Bound states of a waveguide junction with four leads

· · · · ↑ · · · · ·
· · ← A B · C · · ·
· · · D E F G · · ↑
· · H I · J K L M N
· O P · · Q · · R ·
← S · · · · · · · ·

A to S are unit squares. Each arrow continues its row or column to infinity. With hard walls, bound the eigenvalues λₙ of −∇² below the continuum.

Bounds are rounded outwards (lower ones down, upper ones up). Gaps and binding energies come from the printed numbers.

The leads are 1 wide, so the continuum's edge is π² = 9.869604. Hersch's method gives each shared border its own number p, and adds p∫ψ² over that border to the energy on one side and −p∫ψ² on the other, which changes nothing in total. Each piece then separates into intervals with these Robin coefficients at their ends (∞ at walls), and λ₁ is at least the lowest piece's level. The table gives each interval's two coefficients and its ground state, with rounded constants and coordinates measured within the piece, and adds up the exact levels, each rounded down.

piece | x ends: ground state | y ends: ground state | level ≥
A | (2.53, −0.5): sin(0.671x + 0.26) | (0.3, ∞): sin(1.74(1−y)) | 0.45 + 3.03 = 3.48
B | (0.5, ∞): sin(1.84(1−x)) | (−0.7, 2.53): sin(0.191(1−y) + 0.075) | 3.37 + 0.03 = 3.40
C | (∞, ∞): sin(πx) | (−2.5, ∞): sinh(2.46(1−y)) | 9.86 − 6.08 = 3.78
D | (∞, 0.3): sin(1.74x) | (1.3, −0.3): sin(0.674y + 0.48) | 3.03 + 0.45 = 3.48
E | (−0.3, 0.1): cosh(0.496(1−x) + 0.20) | (∞, 0.7): sin(1.92y) | −0.25 + 3.68 = 3.43
F | (−0.1, −0.1): cosh(0.451x − 0.23) | (0.7, ∞): sin(1.92(1−y)) | −0.21 + 3.68 = 3.47
G | (0.1, ∞): sin(1.63(1−x)) | (−0.3, 2.5): sin(0.903(1−y) + 0.35) | 2.66 + 0.81 = 3.47
H | (∞, −1.3): sinh(0.978x) | (1.3, ∞): sin(2.12(1−y)) | −0.96 + 4.49 = 3.53
I | (1.3, ∞): sin(2.12(1−x)) | (∞, −1.3): sinh(0.978y) | 4.49 − 0.96 = 3.53
J | (∞, 0.5): sin(1.84x) | (2.5, −0.7): sin(0.177y + 0.071) | 3.37 + 0.03 = 3.40
K | (−0.5, 2.5): sin(0.667(1−x) + 0.26) | (∞, 0.3): sin(1.74y) | 0.44 + 3.03 = 3.47
L | (−2.5, 1.5): cosh(2.51(1−x) + 0.69) | (∞, ∞): sin(πy) | −6.30 + 9.86 = 3.56
M | (−1.5, 1.6): sinh(1.49(1−x) + 1.7) | (2.5, ∞): sin(2.38(1−y)) | −2.24 + 5.66 = 3.42
N | (−1.6, ∞): sinh(1.43(1−x)) | (∞, 2.53): sin(2.39y) | −2.04 + 5.69 = 3.65
O | (∞, −1.4): sinh(1.14x) | (1.6, ∞): sin(2.20(1−y)) | −1.31 + 4.83 = 3.52
P | (1.4, ∞): sin(2.15(1−x)) | (∞, −1.3): sinh(0.978y) | 4.61 − 0.96 = 3.65
Q | (∞, ∞): sin(πx) | (∞, −2.5): sinh(2.46y) | 9.86 − 6.08 = 3.78
R | (∞, ∞): sin(πx) | (∞, −2.5): sinh(2.46y) | 9.86 − 6.08 = 3.78
S | (2.53, ∞): sin(2.39(1−x)) | (∞, −1.6): sinh(1.43y) | 5.69 − 2.04 = 3.65

The leads at A, B, N and S, with p = −2.53, have π² − 2.53² ≥ 3.46. So λ₁ ≥ 3.40.

Cutting off a lead 1.5 widths down with a Robin wall of coefficient κ leaves a tail that costs at least its threshold minus κ². So λₙ is at least the smaller of that and the cut region's n-th level, which finite elements bound by Lehmann–Goerisch. The same functions, with tails that decay at the rate κ, give upper bounds. Binding is the edge minus the upper bound.

n | κ | lower | upper | binding/edge | gap/binding
1 | 2.425 | 3.98312 | 3.98316 | 59.6% | 0.00068%
2 | 2.364 | 4.27818 | 4.27821 | 56.7% | 0.00054%
3 | 1.472 | 7.69905 | 7.69949 | 22.0% | 0.020%
4 | 1.442 | 7.78753 | 7.78812 | 21.1% | 0.028%
5 | 1.116 | 8.62359 | 8.62374 | 12.6% | 0.012%
6 | 1.029 | 8.80766 | 8.80847 | 10.8% | 0.076%
7 | 0.6921 | 9.39025 | 9.39036 | 4.86% | 0.023%
8 | 0.5646 | 9.55059 | 9.55069 | 3.23% | 0.031%
9 | 0.2249 | 9.818857 | 9.818951 | 0.51% | 0.19%

Neumann cuts at the arrows' tails leave level 10 at or above 10.33, so exactly nine levels lie below the edge. The maps give the trial probabilities in percent (uncertified), with the sign of ψ, or ± where both signs matter.

n = 1, with 1% in the leads:
 ·  · 12 12  · <1  ·  ·  ·
 ·  · 12 15 14 11  ·  ·  ·
 · <1  1  · 11 11 <1 <1 <1
<1 <1  ·  · <1  ·  · <1  ·
<1  ·  ·  ·  ·  ·  ·  ·  ·

n = 2, with 1% in the leads:
  ·   · −13 −12   ·  <1   ·   ·   ·
  ·   · −12 −10 +11 +13   ·   ·   ·
  ·  <1  −1   · +13 +14  <1  <1  <1
 <1  <1   ·   ·  <1   ·   ·  <1   ·
 <1   ·   ·   ·   ·   ·   ·   ·   ·

n = 3, with 4% in the leads:
  ·   ·  <1  <1   ·  <1   ·   ·   ·
  ·   ·  <1  <1  <1  <1   ·   ·   ·
  ·  <1  <1   ·  <1  +1  +9 +55 +21
 <1  <1   ·   ·  <1   ·   · +10   ·
 <1   ·   ·   ·   ·   ·   ·   ·   ·

n = 4, with 2% in the leads:
  ·   ·  <1  −2   ·  <1   ·   ·   ·
  ·   ·  +4  <1  <1  <1   ·   ·   ·
  · +23 +13   ·  <1  <1  <1  <1  <1
+20 +26   ·   ·  <1   ·   ·  <1   ·
+10   ·   ·   ·   ·   ·   ·   ·   ·

n = 5, with 10% in the leads:
  ·   ·  ±1 −10   ·  <1   ·   ·   ·
  ·   · +15  ±2  <1  <1   ·   ·   ·
  ·  +6 +19   ·  <1  <1  <1  <1  <1
−16  −3   ·   ·  <1   ·   ·  <1   ·
−18   ·   ·   ·   ·   ·   ·   ·   ·

n = 6, with 8% in the leads:
  ·   · −18  ±2   ·  <1   ·   ·   ·
  ·   ·  ±2 +23 +22  −3   ·   ·   ·
  ·  <1  <1   ·  ±2 −15  −3  +1  +1
 <1  <1   ·   ·  <1   ·   ·  <1   ·
 <1   ·   ·   ·   ·   ·   ·   ·   ·

n = 7, with under 1% in the leads:
  ·   ·  <1  <1   ·  +9   ·   ·   ·
  ·   ·  <1  <1  ±5 +36   ·   ·   ·
  ·  <1  <1   · −36  ±5  <1  <1  <1
 <1  <1   ·   ·  −9   ·   ·  <1   ·
 <1   ·   ·   ·   ·   ·   ·   ·   ·

n = 8, with 33% in the leads:
  ·   ·  ±3 +19   ·  <1   ·   ·   ·
  ·   · −10  ±2  <1  <1   ·   ·   ·
  · +11  ±2   ·  <1  <1  <1  <1  <1
 ±2  +7   ·   ·  <1   ·   ·  <1   ·
−11   ·   ·   ·   ·   ·   ·   ·   ·

n = 9, with 50% in the leads:
  ·   ·  −9  +1   ·  <1   ·   ·   ·
  ·   ·  ±2  +3  −5  ±1   ·   ·   ·
  ·  −1  <1   ·  −2 +10  +8  ±1  −5
 <1  −1   ·   ·  <1   ·   ·  <1   ·
 +1   ·   ·   ·   ·   ·   ·   ·   ·